Cluster expansion of a lattice gas on the compressed body-centred tetragonal lattice: how to share the energy among clusters

The infinite compressed body-centred tetragonal lattice consists of the integer points (x, y, z) with all three coordinates even or all odd, with metric R² = 2x² + 2y² + z². Each site has an occupation n = 0 or 1, and H = Σ V nᵢnⱼ + Σ W nᵢnⱼnₖ − Σ μ nᵢ, counting each pair once, with couplings labelled by symmetry class. W₁ acts on every image of the triangle (0,0,0), (1,1,1), (0,0,2) (4 per site). W₂ acts on every image of the triangle (0,0,0), (2,0,0), (1,1,1) (8 per site).

class | R² | example | pairs per site
1 | 4 | (0,0,0) to (0,0,2) | 1
2 | 5 | (0,0,0) to (1,1,1) | 4
4 | 12 | (0,0,0) to (2,0,2) | 4

Bound the ground-state energy per site, E₀, for (V₁, V₂, V₄, W₁, W₂, μ) = (5, 1, 1, −1, 1, 15), (8, 5, 1, 3, 1, 46) and (20, −6, 9, 9, 8, 41).

With spatial averages θ = ⟨n⟩, P = ⟨nᵢnⱼ⟩ and T = ⟨nᵢnⱼnₖ⟩, the energy per site is E = V₁P₁ + 4V₂P₂ + 4V₄P₄ + 4W₁T₁ + 8W₂T₂ − μθ. If a cluster's energy ε averages to E over its symmetry images, then E₀ ≥ min ε. Equal shares divide each coefficient by the number of such terms in the cluster. Optimized shares, from a linear program, move weight between terms that are congruent under the lattice's symmetries. Consistent marginals also allow differences of congruent products that are not in H, which average to zero too. Every bound is checked exactly on all states. The clusters need not be nested, and a site's letter also stands for its value.

sites | cluster | terms in θ, P₁, P₂, P₄, T₁, T₂ | states up to symmetry
6 | a (0,0,0), b (2,0,0), c (1,−1,1), d (1,1,1), e (0,0,2), f (2,0,2) | 6, 2, 8, 2, 4, 8 | 21
8 | a (1,−1,−1), b (1,1,−1), c (0,0,0), d (2,0,0), e (1,−1,1), f (1,1,1), g (0,0,2), k (2,0,2) | 8, 4, 12, 4, 8, 12 | 55
11 | a (1,1,−1), b (0,0,0), c (2,0,0), d (0,2,0), e (2,2,0), f (1,1,1), g (0,0,2), k (2,0,2), l (0,2,2), m (2,2,2), o (1,1,3) | 11, 6, 16, 8, 12, 16 | 246
14 | a (0,−2,0), b (−2,0,0), c (0,0,0), d (2,0,0), e (0,2,0), f (−1,−1,1), g (1,−1,1), k (−1,1,1), l (1,1,1), m (0,−2,2), o (−2,0,2), p (0,0,2), r (2,0,2), s (0,2,2) | 14, 5, 24, 8, 12, 32 | 1326

The 6-site cluster can be checked by hand. The table below lists its states up to symmetry, with their sums of the terms in θ, P₁, P₂, P₄, T₁, T₂, and their energies.
For (5, 1, 1, −1, 1, 15), equal shares for (θ, P₁, P₂, P₄, T₁, T₂) are (−5/2, 5/2, 1/2, 2, −1, 1), which gives ε₁ ≥ −11/2. Adding −(a + b + e + f) + 2(c + d) + 2(ab + ef) − 4cd − (3/2)(abc + abd + cef + def) + (3/2)(acd + bcd + cde + cdf), which averages to 0, gives ε₁′ ≥ −5.
For (8, 5, 1, 3, 1, 46), equal shares are (−23/3, 4, 5/2, 2, 3, 1), which gives ε₂ ≥ −56/3. Adding (2/3)(ab + ef) − (4/3)cd − (abc + abd + cef + def) + (acd + bcd + cde + cdf), which averages to 0, gives ε₂′ ≥ −52/3.
For (20, −6, 9, 9, 8, 41), equal shares are (−41/6, 10, −3, 18, 9, 8), which gives ε₃ ≥ −37/2. Adding −(17/3)(a + b + e + f) + (34/3)(c + d) + 10(ab + ef) − 20cd − (13/2)(abc + abd + cef + def) + (13/2)(acd + bcd + cde + cdf), which averages to 0, gives ε₃′ ≥ −15.

abcdef | sums of its terms | 2ε₁ | 2ε₁′ | 6ε₂ | 6ε₂′ | 6ε₃ | 2ε₃′
000000 | 0, 0, 0, 0, 0, 0 | 0 | 0 | 0 | 0 | 0 | 0
000001 | 1, 0, 0, 0, 0, 0 | −5 | −7 | −46 | −46 | −41 | −25
000011 | 2, 0, 0, 0, 0, 0 | −10 | −10 | −92 | −88 | −82 | −30
000100 | 1, 0, 0, 0, 0, 0 | −5 | −1 | −46 | −46 | −41 | 9
000101 | 2, 0, 1, 0, 0, 0 | −9 | −7 | −77 | −77 | −100 | −22
000111 | 3, 0, 2, 0, 0, 1 | −11 | −10 | −102 | −104 | −111 | −30
001100 | 2, 0, 0, 0, 0, 0 | −10 | −10 | −92 | −100 | −82 | −22
001101 | 3, 0, 2, 0, 0, 1 | −11 | −10 | −102 | −104 | −111 | −30
001111 | 4, 0, 4, 0, 0, 4 | −8 | −8 | −100 | −104 | −44 | −12
010001 | 2, 1, 0, 0, 0, 0 | −5 | −9 | −68 | −68 | −22 | −30
010010 | 2, 0, 0, 1, 0, 0 | −6 | −10 | −80 | −80 | 26 | −14
010011 | 3, 1, 0, 1, 0, 0 | −6 | −8 | −102 | −98 | 45 | 1
010101 | 3, 1, 2, 0, 1, 0 | −10 | −10 | −66 | −66 | −45 | −15
010110 | 3, 0, 2, 1, 0, 0 | −9 | −9 | −96 | −96 | −51 | −17
010111 | 4, 1, 3, 1, 1, 1 | −8 | −9 | −79 | −81 | 52 | 13
011101 | 4, 1, 4, 0, 2, 2 | −11 | −9 | −52 | −48 | 28 | 18
011110 | 4, 0, 4, 1, 0, 2 | −8 | −6 | −100 | −96 | −32 | −2
011111 | 5, 1, 6, 1, 2, 5 | −4 | −3 | −38 | −36 | 203 | 72
110011 | 4, 2, 0, 2, 0, 0 | −2 | −2 | −112 | −104 | 172 | 52
110111 | 5, 2, 4, 2, 2, 2 | −3 | −5 | −50 | −54 | 263 | 79
111111 | 6, 2, 8, 2, 4, 8 | 4 | 4 | 36 | 36 | 546 | 182

For (5, 1, 1, −1, 1, 15), take particles only where z ≡ 0 mod 3 (3-site cell, space group I4/mmm). Its moments (θ, P₁, P₂, P₄, T₁, T₂) are (1/3, 0, 0, 0, 0, 0), so E₀ ≤ −5. The table gives a lowest state of each cluster under equal shares, and its lower bounds. Gaps, in brackets, are relative to the ordering energy (a uniformly random configuration’s energy minus this one’s), −15/4 + 5 = 5/4. An entry “same” repeats the bound to its left.

sites | lowest state | equal | optimized | marginals
6 | 000111 | −11/2 (40%) | −43/8 (30%) | −5
8 | 11000011 | −15/2 (200%) | −5 | same
11 | 01111000001 | −75/11 (145%) | −11/2 (40%) | −27/5 (32%)
14 | 11011111111011 | −48/7 (149%) | −43/8 (30%) | −5

So E₀ = −5. On 6 sites equal shares pick 000111, which, averaged over the cluster's symmetries, gives ⟨acd⟩ = 0 but ⟨abc⟩ = 1/4, although these are congruent. On 6 sites optimized shares still allow 000011 (1/4), 000111 (1/2) and 011101 (1/4), which give ⟨cd⟩ = 1/4 but ⟨ab⟩ = 3/8.

For (8, 5, 1, 3, 1, 46), take vacancies only where z ≡ 0 mod 3 (3-site cell, space group I4/mmm). Its moments are (2/3, 1/3, 1/3, 1/3, 0, 1/3), so E₀ ≤ −52/3. Gaps, in brackets, are relative to the ordering energy, −25/2 + 52/3 = 29/6.

sites | lowest state | equal | optimized | marginals
6 | 110011 | −56/3 (28%) | −192/11 (2.5%) | −52/3
8 | 11000011 | −23 (117%) | −52/3 | same
11 | 01111011110 | −796/33 (140%) | −35/2 (3.4%) | same
14 | 11011000011111 | −741/35 (79%) | −192/11 (2.5%) | −52/3

So E₀ = −52/3. On 6 sites equal shares pick 110011, which gives ⟨c⟩ = 0 but ⟨a⟩ = 1.

For (20, −6, 9, 9, 8, 41), take particles only at (0,0,−2), (0,0,0), (1,1,1), (1,3,1), (0,0,4), (0,2,4), with periods (2,2,0), (2,−2,0), (1,1,7) (14-site cell, space group Cmmm). Its moments are (3/7, 1/14, 1/7, 0, 0, 1/14), so E₀ ≤ −15. Gaps, in brackets, are relative to the ordering energy, 15.

sites | lowest state | equal | optimized | marginals
6 | 000111 | −37/2 (23%) | −115/7 (9.5%) | −15
8 | 11000011 | −41/2 (37%) | −46/3 (2.2%) | −15
11 | 10110001101 | −716/33 (45%) | −84/5 (12%) | −47/3 (4.4%)
14 | 00000111111011 | −164/7 (56%) | −115/7 (9.5%) | −15

So E₀ = −15.

The linear programs for the two largest clusters took 0.1 s on 11 sites and 0.5 s on 14 sites.